Moment hierarchy for the spin-1/2 XY model on the pendant-spin square-octagon lattice, J = (1, 1, 1)

Spins 1/2 with Pauli matrices X, Y, Z sit on the infinite square-octagon lattice with one extra site hanging from every site. Its 2D cell has eight sites (A1 to A4, B1 to B4), and A3(0,−1) is A3 shifted by (0,−1) cells. Each cell's ten bonds form three symmetry classes:
class 1, J₁ = 1: A1–A2, A1–A4, A2–A3, A3–A4 (making squares)
class 2, J₂ = 1: A1–A3(0,−1), A2–A4(−1,0) (making dimers)
class 3, J₃ = 1: A1–B1, A2–B2, A3–B3, A4–B4 (to the pendant sites, making dimers)
H = Σ J (XᵢXⱼ + YᵢYⱼ) counts each bond once. Bound the ground-state energy per site, e.

Bounds and proved ranges are rounded outwards (lower ends down, upper ends up). Gaps and percentages come from the printed numbers.

Let t₁, t₂, t₃ be the means of ⟨XX + YY⟩ over each class. Then e = 0.5 t₁ + 0.25 t₂ + 0.5 t₃. Averaged over spin rotations about z, a bond has ⟨XX⟩ = ⟨YY⟩ = t/2. Squares give a first bound. Products are symmetrized, so that anticommuting strings cancel, and a string outside H is bounded by ±1.
Call A1 site 0 and A2, A4, A3(0,−1), B1 sites 1 to 4, with T₁ = X₀X₁+X₀X₂+Y₀Y₁+Y₀Y₂, T₂ = X₀X₃+Y₀Y₃ and T₃ = X₀X₄+Y₀Y₄. For V = 4 + 0.5 T₁ + 0.5 T₂ + T₃,
  0 ≤ V² = 16 + 4T₁ + 4T₂ + 8T₃ + 0.25 T₁² + 0.5 T₁T₂ + T₁T₃ + 0.25 T₂² + T₂T₃ + T₃².
On average T₁ = 2t₁, T₂ = t₂, T₃ = t₃, T₁² ≤ 12, T₁T₂ ≤ 4, T₁T₃ ≤ 4, T₂² ≤ 4, T₂T₃ ≤ 2 and T₃² ≤ 4, so 8t₁ + 4t₂ + 8t₃ ≥ −32.
Multiplying by 0.0625 gives e ≥ −2.0000.

Any state bounds e from above. These repeat a unit along the given cell vectors, perhaps with commuting or disjoint gates on top, so that interval arithmetic can evaluate them on the infinite lattice.
optimized unit | repeated by | e ≤
16 unentangled spins | (1,1) (1,−1) | −1.25 + 10⁻⁶
16 spins with 20 commuting gates exp(−iθSᶻSᶻ), one a bond, in local axes | (1,1) (1,−1) | −1.3885
one 16-site cluster | (1,1) (1,−1) | −1.3918
one 16-site cluster joined by three 4-site gates | (1,1) (1,−1) | −1.4094

The matrix ⟨P†Q⟩ over any list of operators is positive semidefinite in every state. A ground state averaged over symmetries keeps its energy, so entries can be equated under translations and 8 point operations, and many vanish or coincide by spin symmetries and time reversal. Optimizing over the remaining entries, or moments, is a semidefinite program, whose dual certificate is verified in interval arithmetic. Lists are centred on A1 and B1, with 1 included, and reach is the sum of an operator's sites' distances from the centre, in bonds. For example, with A1, A2, A3(0,−1), B1 as sites 0 to 3, the matrix's real part includes
P \ Q | X₀ | X₁ | X₂ | iZ₀Y₂ | iZ₀Y₃
X₀ | 1 | (1/2)t₁ | (1/2)t₂ | (1/2)t₂ | (1/2)t₃
X₁ | (1/2)t₁ | 1 | ⟨X₁X₂⟩ | 0 | 0
X₂ | (1/2)t₂ | ⟨X₁X₂⟩ | 1 | −⟨Z₀Z₂⟩ | 0
iZ₀Y₂ | (1/2)t₂ | 0 | −⟨Z₀Z₂⟩ | 1 | ⟨Y₂Y₃⟩
iZ₀Y₃ | (1/2)t₃ | 0 | 0 | ⟨Y₂Y₃⟩ | 1

rung | operators added (how many at each centre) | moments | e ≥ | relative gap to −1.4094 | uncertified t₁, t₂, t₃ | seconds
1 | X, Y, Z to reach 1 (15+6); H's own bond strings to reach 1 (8+2) | 14 | −1.7678 | 25% | −1.41, −1.41, −1.41 | <0.1
2 | X, Y, Z to reach 3 (78+39); H's own bond strings to reach 5 (54+26) | 250 | −1.7678 | 25% | −1.41, −1.41, −1.41 | <0.1
3 | other Pauli strings on bonds to reach 3 (91+28) | 464 | −1.4701 | 4.3% | −1.06, −1.04, −1.36 | 0.1
4 | products of spins two steps apart to reach 2 (126+27) | 1166 | −1.4552 | 3.2% | −1.03, −1.02, −1.37 | 0.8
5 | three-spin products to reach 2 (162+0) | 1372 | −1.4484 | 2.8% | −1.03, −1.01, −1.37 | 2
6 | X, Y, Z to reach 5 (207+135); other Pauli strings on bonds to reach 5 (189+91); three-spin products to reach 3 (405+81) | 4391 | −1.4351 | 1.8% | −1.02, −0.99, −1.36 | 17
Three-spin products live on connected triples.

Starting from rung 5's −1.4484, each group of operators is either dropped or extended by one shell, and the extensions' gains were used to choose rung 6:
operators | e ≥ if dropped | next reach (how many) | moments | e ≥ if extended
X, Y, Z | −1.4639 | 4 (135+78) | 2111 | −1.4434
H's own bond strings | −1.4486 | 7 (100+54) | 1778 | −1.4483
other Pauli strings on bonds | −1.4581 | 5 (189+91) | 2133 | −1.4432
products of spins two steps apart | −1.4593 | not run | – | –
three-spin products | −1.4552 | 3 (405+81) | 1754 | −1.4461
Dropping X, Y, Z costs most, 0.0155 or 40% of that rung's gap. Of the extensions that were run, that of other Pauli strings on bonds gains most, 0.0052 or 13% of that rung's gap.

Rung 6 raises the −2.0000 worked out above to −1.4351, with a separate certificate that isn't printed. So −1.4351 ≤ e ≤ −1.4094, which is 0.1594 to 0.1851 below the unentangled state's −1.25. Quantum Monte Carlo on 800 sites at temperature 1/10 gives an uncertified −1.4142 ± 0.0005, 81% of the way from the lower bound to the upper. Minimizing and maximizing a mean under rung 5 and e ≤ −1.4094 bounds it too.
symmetry-averaged mean | rung 6, uncertified | best trial state | proved range
t₁ | −1.016 | −1.006 | −1.200 to −0.763
t₂ | −0.994 | −0.965 | −1.298 to −0.646
t₃ | −1.357 | −1.330 | −1.611 to −1.109
XX on A1–A3 (2 steps) | 0.430 | not run | 0.239 to 0.569
XX on A1–B2 (2 steps) | 0.467 | not run | 0.351 to 0.553
XX on A1–B3 (3 steps) | −0.440 | not run | −0.587 to −0.215
XX on A1–B2(1,0) (3 steps) | −0.421 | not run | not run
XX on A1–A3(1,−1) (4 steps) | 0.382 | not run | not run

At other values of J₃, rung 5 and a state with commuting gates, its repeating unit and angles chosen afresh for each row, give these bounds, beside the rung's uncertified means:
J₃ | e ≥ | e ≤ | relative gap | t₁ | t₂ | t₃ | XX on A1–A3
0.25 | −0.9972 | −0.9576 | 4.1% | −1.17 | −1.14 | −1.01 | 0.49
0.5 | −1.1328 | −1.0904 | 3.9% | −1.13 | −1.11 | −1.15 | 0.48
0.75 | −1.2839 | −1.2340 | 4.0% | −1.09 | −1.07 | −1.26 | 0.46
1.25 | −1.6253 | −1.5536 | 4.6% | −0.95 | −0.94 | −1.46 | 0.40
1.5 | −1.8141 | −1.7292 | 4.9% | −0.87 | −0.85 | −1.56 | 0.36
2 | −2.2240 | −2.1119 | 5.3% | −0.68 | −0.67 | −1.72 | 0.26